Pairing of 39 active spin-½ fermions in an evenly spaced ladder of 10-fold levels: quasi-spin bounds

The model keeps five levels at ε = 0, 1, 2, 3, 4 (in model units), with room for 5, 5, 5, 5, 5 time-reversed pairs. Of the 39 spin-½ fermions, one in level 5 stays unpaired (seniority 1), and its fixed energy 4 is left out. With p_j pairs in level j, and S₊ = Σ S_j₊ creating a pair in any state,
H = 2 p₂ + 4 p₃ + 6 p₄ + 8 p₅ − G S₊S₋, G = 0.8.
Bound the lowest energy E in this sector.

Bounds are rounded outwards (lower ones down, upper ones up), and the terms that go into them to the safe side. Gaps come from the printed numbers, unless stated otherwise.

Blocking leaves Ω = 5, 5, 5, 5, 4 places for 19 pairs. The levels are quasi-spins 5/2, 5/2, 5/2, 5/2, 2, with S_j₊S_j₋ = p_j(Ω_j − p_j + 1). The Fermi sea p = (5, 5, 5, 4, 0) gives E ≤ 54 − 0.8·(5·1 + 5·1 + 5·1 + 4·2) = 35.6. The total quasi-spin is ≤ 12, so its Casimir gives S₊S₋ ≤ 19·6 = 114 and E ≥ 54 − 0.8·114 = −37.2. The state φ that attains 114 fills each level to 19/24, and has energy (19/24)·92 − 91.2 ≤ −18.3.

Pair vibrations (RPA). Close the lowest four levels, with 20 pairs and energy 60. Let b = S_j₋/√Ω_j above and S_j₊/√Ω_j below. Then b†b is at most the number of excitations and [b, b†] ≤ 1, so Bogoliubov's sum of squares for true bosons, if stable, still bounds H from below. Give the bosons the coupling 0.08, and bound the other 0.72 of G by the Casimir. The modes solve
5/z + 5/(z − 2) + 5/(z − 4) + 5/(z − 6) + 4/(8 − z) = 1/0.08.
At z = 6.95 the left side is at most 0.7195 + 1.0102 + 1.6950 + 5.2632 + 3.8096 < 1/0.08, so this chemical potential is stable, and the roots below that are ≤ 0.3, 2.36, 4.44 and 6.95. Their shifts from the closed levels give the zero-point energy, and the missing pair counts at the chemical potential, so E ≥ 60 − 6.95 − (0.3 − 0) − (2.36 − 2) − (4.44 − 4) − (6.95 − 6) − 0.72·114 ≥ −31.1.

Schur complement. The state φ draws 19 of 24 places without replacement, so its energy variance is (19·5/23)·[536/24 − (92/24)²] ≤ 31.56. Orthogonal to φ the quasi-spin is ≤ 11, so S₊S₋ ≤ 18·5 and H ≥ 54 − 0.8·90 = −18. With φ's energy rounded down, the lower root of (−18.37 − E)(−18 − E) = 31.56 gives E ≥ −23.81.

Two-level pieces. Write H as a sum of four pieces, each with one step of the spectrum and a share of G, so that E is at least the sum of their minima. With q pairs above level k, a piece is tridiagonal in q, for two quasi-spins that Perron–Frobenius makes maximal.
k | piece | quasi-spins | q | lowest ≥
1 | 2 q − 0.152 S₊S₋ | 5/2, 19/2 | 14 to 19 | 12.152
2 | 2 q − 0.216 S₊S₋ | 5, 7 | 9 to 14 | −3.191
3 | 2 q − 0.232 S₊S₋ | 15/2, 9/2 | 4 to 9 | −12.926
4 | 2 q − 0.2 S₊S₋ | 10, 2 | 0 to 4 | −17.031
Piece 1 has diagonal (14.472, 17.384, 20.904, 25.032, 29.768, 35.112) and off-diagonal −0.152·(√375, √512, √459, √288, √95). Shifted by −12.152, its pivots are 2.32, 1.50, 0.853, 0.444, 2.64, 22 > 0.
Piece 2 has diagonal (4.176, 5.312, 7.312, 10.176, 13.904, 18.496) and off-diagonal −0.216·(√500, √792, √864, √728, √420). Shifted by 3.191, its pivots are 7.37, 5.34, 3.58, 2.10, 0.942, 0.87 > 0.
Piece 4 has diagonal (−7.6, −9.6, −10.8, −11.2, −10.8) and off-diagonal −0.2·(√152, 18, √408, √320). Shifted by 17.031, its pivots are 9.43, 6.79, 4.32, 2.05, 0.00028 > 0.
Summing all four, E ≥ −21.00.

Barta. No off-diagonal element of H is positive, so E is at least the least local energy Hψ/ψ of any ψ > 0. With the amplitude Π x_j^p_j on each placement of the 19 pairs, Hψ/ψ = Σ 2ε_j p_j − G[19 + (Σ p_j/x_j)(Σ (Ω_j − p_j) x_j)]. For x = 1, 0.9146, 0.8293, 0.7439, 0.659, the five lowest of the 125 fillings p and the highest are
(5, 5, 0, 5, 4): 72 − 0.8·(19 + 23.2581·4.1465) ≥ −20.352
(0, 5, 5, 5, 4): 92 − 0.8·(19 + 24.2872·5) ≥ −20.349
(5, 5, 5, 0, 4): 62 − 0.8·(19 + 22.56586·3.7195) ≥ −20.347
(5, 0, 5, 5, 4): 82 − 0.8·(19 + 23.8204·4.573) ≥ −20.345
(5, 5, 5, 4, 0): 54 − 0.8·(19 + 21.8732·3.3799) ≥ −20.344
(2, 5, 5, 5, 2): 76 − 0.8·(19 + 23.2523·4.318) ≥ −19.523
So E ≥ −20.352.

The projected BCS state (S₁₊ + 0.91 S₂₊ + 0.82 S₃₊ + 0.74 S₄₊ + 0.66 S₅₊)¹⁹|blocked⟩/19! has a squared norm of about 32.9, the t¹⁹ coefficient of (1 + t)⁵ (1 + 0.8281 t)⁵ (1 + 0.6724 t)⁵ (1 + 0.5476 t)⁵ (1 + 0.4356 t)⁴. It has ⟨p⟩ ≈ 4.27, 4.14, 3.97, 3.78, 2.84 and, from unrounded values, Σ 2ε_j⟨p_j⟩ ≤ 69.5822 and ⟨S₊S₋⟩ ≥ 111.99, so E ≤ 69.5822 − 0.8·111.99 ≤ −20.009. Barta's least and greatest local energies Hψ/ψ for a converged ψ > 0 (125 components, 20 ms) give −20.011 ≤ E ≤ −20.010, with ⟨p⟩ ≈ 4.27, 4.14, 3.98, 3.78, 2.84. That upper bound is a gain of 55.61 on the sea, of which this projected state misses 0.0018%.

The column G = 0.8 gives the gap from each lower bound above to −20.010, as a share of that gain. The other two use their own gains, and retuned, unrounded bounds.
method | G = 0.2 | G = 0.8 | G = 3.2 | time
Casimir | 224% | 31% | 6.8% | <1 ms
bosons | 94% | 20% | 4.5% | 0.1 s
Schur | 174% | 6.8% | 0.047% | <1 ms
two-level pieces | 40% | 1.8% | 0.093% | 40 ms
Barta | 18% | 0.61% | 0.031% | 50 ms